Temple's bound with a proved gap for a 12-site piece of the triangular lattice in the Hubbard model

The sites, with one orbital each, lie on a triangular grid:

   1   2       3   4
 5   6   7   8   9  10
  11  12

The 20 nearest-neighbour bonds are 1–2, 3–4, 5–6–7–8–9–10, 11–12, 1–5, 1–6, 2–6, 2–7, 3–8, 3–9, 4–9, 4–10, 5–11, 6–11, 6–12 and 7–12. The Hamiltonian is H = −t Σ hᵢⱼ + U Σ nᵢ↑nᵢ↓, where hᵢⱼ = Σσ (c†ᵢσ cⱼσ + h.c.) hops along a bond. Here t = 1 and U = 2, so energies are in units of t.

With five electrons and total spin 1/2, this finite lattice model has 8,580 multiplets, with energies E₀ ≤ E₁ ≤ …. We bound E₀ from both sides, using only products of the Hamiltonian with vectors.

Bounds are rounded outwards: lower ones (including Temple's ρ) down, and upper ones (the mean energies) up. Differences and percentages come from the printed numbers.

Temple's inequality says that a state with mean energy m and variance σ² gives E₀ ≥ m − σ²/(ρ − m), provided that m < ρ ≤ E₁. It follows from ⟨(H − E₀)(H − ρ)⟩ ≥ 0. A Ritz value for E₁ is an upper bound, so it can't serve as ρ. But the repulsion is positive, so no level Eⱼ falls as U grows, and at U = 0 all are known. The one-electron levels are −3.6947, −2.9526, −1.2683, −1, −0.4945, 0.3857, 1 (twice), 1.4971, 1.5834, 1.7433 and 2.2004. Listing their occupations from the lowest up, the free doublets begin:

level | occupations | energy
E₀ | 221 | −14.5629
E₁ | 2201 | −14.2946
E₂ | 22001 | −13.7891
E₃ | 220001 | −12.9089
E₄ | 212 | −12.8786
E₅–E₆ | 2111 | −12.6103

The free E₁ gives ρ = −14.295, but at U = 2 the best trial state has m = −13.6918317, which is above it. So start from E₃ ≥ −12.909 and raise U in steps, with the start and the steps planned from the numerical low spectrum up to the final U. Eⱼ ≥ x means that at most j levels lie below x, so finding i of them in a window under x leaves at most j − i below the window, there and at all larger U. Residuals verify each value to 10⁻⁴ (0.09 s in all, without the planning).

U | known | eigenvalues found below that | conclusion
1.95 | E₃ ≥ −12.909 | −12.9238 | E₂ ≥ −12.924
2 | E₂ ≥ −12.924 | −13.4615 | E₁ ≥ −13.462

So ρ = −13.462 is valid at U = 2, whereas such a chain from E₂ is estimated to end near −13.80. The trial states are Lanczos vectors grown from the free ground doublet, which has Σ⟨nᵢ↑nᵢ↓⟩ = 2×0.0204 + 2×0.0166 + 0.0470 + 0.0576 + 0.0361 + 0.0947 + 0.0585 + 0.0433 + 0.0943 + 0.0219 = 0.5274, and so m ≈ −14.5629 + 2×0.5274. The tridiagonal matrix begins with −13.51, −4.62, −3.45, 1.30, −2.82 on its diagonal and 1.23, 2.50, 5.38, 4.91 beside it. Lehmann's bound is Temple's for the vector of the same Krylov space that makes it highest. Widths are shares of the 0.184 that m gains in all.

Lanczos steps | m ≥ E₀ | σ² | ρ − m | Temple | width | Lehmann | width
0 | −13.5078 | 1.52 | 0.0458 | −46.7 | 18039% | −46.7 | 18039%
1 | −13.6757 | 0.114 | 0.2137 | −14.21 | 290% | −14.18 | 274%
2 | −13.687 | 0.0358 | 0.225 | −13.85 | 89% | −13.81 | 67%
3 | −13.690 | 0.00602 | 0.228 | −13.717 | 15% | −13.712 | 12%
4 | −13.6912 | 0.00196 | 0.2292 | −13.6998 | 4.7% | −13.6973 | 3.3%
6 | −13.6916 | 0.000621 | 0.2296 | −13.6944 | 1.5% | −13.6929 | 0.71%
8 | −13.69176 | 0.000246 | 0.22976 | −13.6929 | 0.62% | −13.69218 | 0.23%
10 | −13.69182 | 0.000083 | 0.22982 | −13.69219 | 0.20% | −13.69196 | 0.076%
12 | −13.6918317 | 0.0000112 | 0.2298317 | −13.691881 | 0.027% | −13.691860 | 0.015%

Taking E₀ ≈ −13.6918317, after one step the upper bound is off by 0.0161 and Temple's by 0.52. The inequality allows the admixed states to sit at ρ, 0.230 above E₀, while their typical excitation energy σ²/(m − E₀) is 0.114/0.0161 ≈ 7.1. Temple's last bound is −13.691881, and Lehmann's best gives −13.691860 ≤ E₀ ≤ −13.6918317. This doublet is nondegenerate, with the next at least 0.2298317 higher.